The saturation field of the spin-1 XXZ J₁–J₂ chain

Each site n ∈ ℤ has a spin Sₙ of length 1 (ħ = 1), and

H = H₀ − h Sᶻ_total, with H₀ = Σₙ [−(SˣₙSˣₙ₊₁ + SʸₙSʸₙ₊₁) − 2 SᶻₙSᶻₙ₊₁ + 1.5 (SˣₙSˣₙ₊₂ + SʸₙSʸₙ₊₂) + 3 SᶻₙSᶻₙ₊₂].

Bracket h_sat, the least h at which the polarized state is a ground state.

Bounds and percentage ranges are rounded outwards (lower ends down, upper ends up), sometimes with a tiny safety margin. Excesses come from the printed numbers.

The polarized state has ⟨H₀⟩ = −2 × 1 + 3 × 1 = 1 per site. A magnon (one spin lowered by a step) of momentum k costs h + T(k), with T(k) = −2 − 2 cos k + 3 cos 2k.

With u = cos k, h + T = h + 6u² − 2u − 5. This is h − 1 at k = 0 and h + 3 at k = π. Over all k, the largest root in h occurs at cos k = 1/6. Below it a magnon lowers the energy, so h_sat ≥ h₁ = 31/6, where h + T = 6(u − 1/6)².

For each spin let ν = s − Sᶻ and β = S⁺/√(2s). Then, summing the quadratic form over sites, H = const + β†(h + T)β + V, with

V = Σₙ [−2 νₙνₙ₊₁ + 3 νₙνₙ₊₂ + (h − 2) νₙ(νₙ − 1)/2].

At h = 31/6, with |A|² = A†A, β†(h + T)β = Σₙ [(1/12) |3S⁺ₙ − S⁺ₙ₊₁ + 3S⁺ₙ₊₂|²]. Magnons attract through νₙνₙ₊₁, so h₁ might not suffice.

N magnons that change H₀ by E prove h_sat ≥ −E/N. A site named twice is lowered twice. On Bloch sums of the magnon pairs S₁S₂, S₁S₄, S₁S₆ and S₁S₈ with momentum π, H₀ changes by [[−9, 3, 0, 0], [3, −4, 3, 0], [0, 3, −4, 3], [0, 0, 3, −4]], with lowest level at most −10.7626, so h_sat ≥ 5.3813, above h₁. Each row below limits the span from the first magnon to the last, in sites, which cramps the larger N.

N | greatest span | states | momentum | mean span | h_sat ≥ | above h₁?
2 | 48 | 49 | π | 2.1 | 5.3999 | yes
3 | 24 | 324 | 0.57π | 11.2 | 5.3025 | yes
4 | 12 | 430 | 0 | 8.0 | 5.2239 | yes
5 | 8 | 378 | 0.36π | 5.8 | 4.7593 | no
6 | 6 | 216 | π | 5.3 | 4.3762 | no

The two magnons favour S₁S₂ (64%), S₁S₄ (23%) and S₁S₆ (8.3%), with the rest spread over other configurations.

From above, H is the sum of the translates of

K = −(1/2) (Sˣ₁Sˣ₂ + Sʸ₁Sʸ₂ + Sˣ₂Sˣ₃ + Sʸ₂Sʸ₃) − Sᶻ₁Sᶻ₂ − Sᶻ₂Sᶻ₃ + (3/2) (Sˣ₁Sˣ₃ + Sʸ₁Sʸ₃) + 3 Sᶻ₁Sᶻ₃ − h[(1/3) (Sᶻ₁ + Sᶻ₂ + Sᶻ₃)],

whose polarized state lies below all its states with 1, 2, 3 and 4 magnons beyond h ≈ 10.50000, 7.651, 5.103 and 3.826 respectively (no larger number needs more than the highest of these), so h_sat ≤ 10.50001. Longer runs of sites, and added terms that cancel between translates, give these upper bounds:

cluster | equal shares | best terms added | excess over 5.3999 | time
S₁S₂S₃ | 10.50001 | 6.00001 | 11% | 0.04 s
S₁…S₄ | 6.241 | 6.00001 | 11% | 0.06 s
S₁…S₅ | 7.555 | 5.713 | 5.8% | 0.2 s

So 5.3999 ≤ h_sat ≤ 5.713, which exceeds h₁ by 4.5 to 10.6%. The lower bound comes from the row with N = 2 and greatest span 48, and the upper from the row S₁…S₅, by separate certificates that are not printed.

With coupling g on SᶻₙSᶻₙ₊₂, and 2, 3 and 4 magnons kept within spans of only 32, 16 and 10 sites, which can understate or hide their binding:

g | h₁ | reached at | from 2 to 4 magnons | best upper bound on S₁…S₅
0.75 | 2/3 | cos k = 1/6 | 0.8999 (N = 2) | 1.2123
1.5 | 13/6 | cos k = 1/6 | 2.3999 (N = 2) | 2.7123
4.5 | 49/6 | cos k = 1/6 | 8.3999 (N = 2) | 8.7123
6 | 67/6 | cos k = 1/6 | 11.3999 (N = 2) | 11.7123
9 | 103/6 | cos k = 1/6 | 17.3999 (N = 2) | 17.7123